Local energies of the spin-½ XXZ comb

Each cell n ∈ ℤ has spins aₙ and bₙ of length ½ (ħ = 1), and

H = Σₙ [aˣₙaˣₙ₊₁ + aʸₙaʸₙ₊₁ + 0.5 aᶻₙaᶻₙ₊₁ + 1.5 (aˣₙbˣₙ + aʸₙbʸₙ) + 0.75 aᶻₙbᶻₙ].

Bound the ground-state energy per cell, e, by Barta's inequality with Jastrow functions.

Bounds are rounded outwards (lower ones down, upper ones and ⟨H⟩ up). Gaps come from the printed bounds.

Turning a₁, b₂, a₃, b₄, … by π about z leaves no positive off-diagonal element. The ground state is then nonnegative, so for any ψ > 0, e is an average of the local energy Hψ/ψ per cell over configurations, and at least its minimum. A pattern lists the sites in the order a₁, b₁, a₂, … and repeats.

For ψ = 1 the local energy is 0.3125 on ↑↑, −0.8125 on ↑↓, −0.25 on ↑↑↑↓, −1 on ↑↑↓↑, −1.5625 on ↑↓↓↑ and −1.3125 on ↑↓↑↓↓↑, and a search of all patterns finds nothing lower than −1.5625.

For ψ = Πₙ u^(2 aᶻₙbᶻₙ) v^(2 bᶻₙaᶻₙ₊₁), lowering aᶻₙ and raising aᶻₙ₊₁ multiplies ψ by u^(−2bᶻₙ + 2bᶻₙ₊₁) v^(−2bᶻₙ₋₁ + 2bᶻₙ); lowering aᶻₙ and raising bᶻₙ, by v^(−2bᶻₙ₋₁ + 2aᶻₙ₊₁) (with the values before the move).

pattern | local energy | at u = 4/5, v = 7/6
↑↑ | 0.3125 | 0.3125
↑↓ | −0.0625 − 0.75v² | −1.0833
↑↑↑↓ | −0.25 | −0.2500
↑↑↓↑ | −1 | −1.0000
↑↑↓↓ | 0.0625 − 0.5u⁻²v² | −1.0009
↑↓↓↑ | −0.3125 − 0.75v⁻² − 0.5u²v⁻² | −1.09862
↑↓↑↓↓↑ | −35/48 − 0.25v⁻² − (1/6)(u²v⁻² + u²) | −1.0979
↑↓↑↓↓↑↓↑ | −0.9375 − 0.25u² | −1.0975

Each piece of the local energy depends on at most five consecutive spins, so a configuration is a path through overlapping words, and the lowest is a cycle. The table shows a few, including the lowest from a search of them all, the pattern ↑↓↓↑, so e ≥ −1.0987.

For ψ = Πₙ u^(2 aᶻₙbᶻₙ) v^(2 aᶻₙaᶻₙ₊₁) w^(2 bᶻₙaᶻₙ₊₁) t^(2 bᶻₙbᶻₙ₊₁), lowering aᶻₙ and raising aᶻₙ₊₁ multiplies ψ by u^(−2bᶻₙ + 2bᶻₙ₊₁) v^(−2aᶻₙ₋₁ + 2aᶻₙ₊₂) w^(−2bᶻₙ₋₁ + 2bᶻₙ); lowering aᶻₙ and raising bᶻₙ, by v^(−2aᶻₙ₋₁ − 2aᶻₙ₊₁) w^(−2bᶻₙ₋₁ + 2aᶻₙ₊₁) t^(2bᶻₙ₋₁ + 2bᶻₙ₊₁).

pattern | local energy | at u = 11/20, v = 15/17, w = 11/12, t = 21/23
↑↑ | 0.3125 | 0.3125
↑↓ | −0.0625 − 0.75v⁻²w²t⁻² | −1.0335
↑↑↑↓ | 0.125 − 0.375v⁻²t² | −0.2765
↑↑↓↑ | −0.125 − 0.375v²t⁻² − 0.5v² | −0.8645
↑↑↓↓ | 0.0625 − 0.5u⁻²v²w² | −1.0188
↑↓↓↑ | −0.3125 − 0.75v²w⁻²t² − 0.5u²v²w⁻² | −1.0319
↑↓↑↓↓↑ | −35/48 − 0.25v²w⁻²t² − (1/6)(u²w⁻² + u²) | −1.0327
↑↓↑↓↓↑↓↑ | −0.9375 − 0.25u²v⁻² | −1.03464

With words of seven spins, the search finds no cycle below the pattern ↑↓↑↓↓↑↓↑, so e ≥ −1.0347.

A matrix-product state of bond dimension 32 gives e ≤ −1.0044. Each row below optimizes one factor for every product of z components of its type and of even degree. Distances count places in the order above. The factors printed above were simplified, so a row of the same type can do better. A gap is the distance to −1.0044 as a fraction of |e| ≈ 1.0044.

products | factors | e ≥ | gap | some lowest patterns | ⟨H⟩ in ψ | time
pairs, distance ≤ 1 | 2 | −1.085 | 8.0% | ↑↑↓↓, ↑↓↓↑, ↑↓↑↓↓↑↓↑ | −0.742 | 0.01 s
pairs, distance ≤ 2 | 4 | −1.034 | 2.9% | ↑↑↓↓, ↑↓↓↑, ↑↑↓↓↓↑ | −0.877 | 0.02 s
pairs, distance ≤ 3 | 6 | −1.028 | 2.3% | ↓↑, ↑↑↓↓, ↑↓↓↑ | −0.890 | 0.02 s
pairs, distance ≤ 4 | 8 | −1.028 | 2.3% | ↓↑, ↑↑↓↓, ↑↓↓↑ | −0.896 | 0.07 s
pairs, distance ≤ 5 | 10 | −1.028 | 2.3% | ↑↓, ↓↑, ↑↑↓↓ | −0.890 | 0.3 s
pairs, distance ≤ 6 | 12 | −1.023 | 1.9% | ↑↓, ↓↑, ↑↑↓↓ | not computed | 1 s
degree ≤ 4, distance ≤ 3 | 8 | −1.017 | 1.3% | ↑↓, ↓↑, ↑↓↓↑ | −0.917 | 0.07 s
degree ≤ 4, distance ≤ 4 | 16 | −1.0130 | 0.86% | ↑↓, ↓↑, ↑↑↓↓ | −0.938 | 0.2 s

So local energies and that state give −1.0130 ≤ e ≤ −1.0044. The lower bound comes from the optimized factors of the row “degree ≤ 4, distance ≤ 4”, by a separate certificate that is not printed. For comparison, locally translation-invariant density matrices on eight spins give e ≥ −1.0078 (0.3 s), a gap of 0.0034, which is 2.5 times narrower than the 0.0086 of local energies. Altogether, with those density matrices, −1.0078 ≤ e ≤ −1.0044.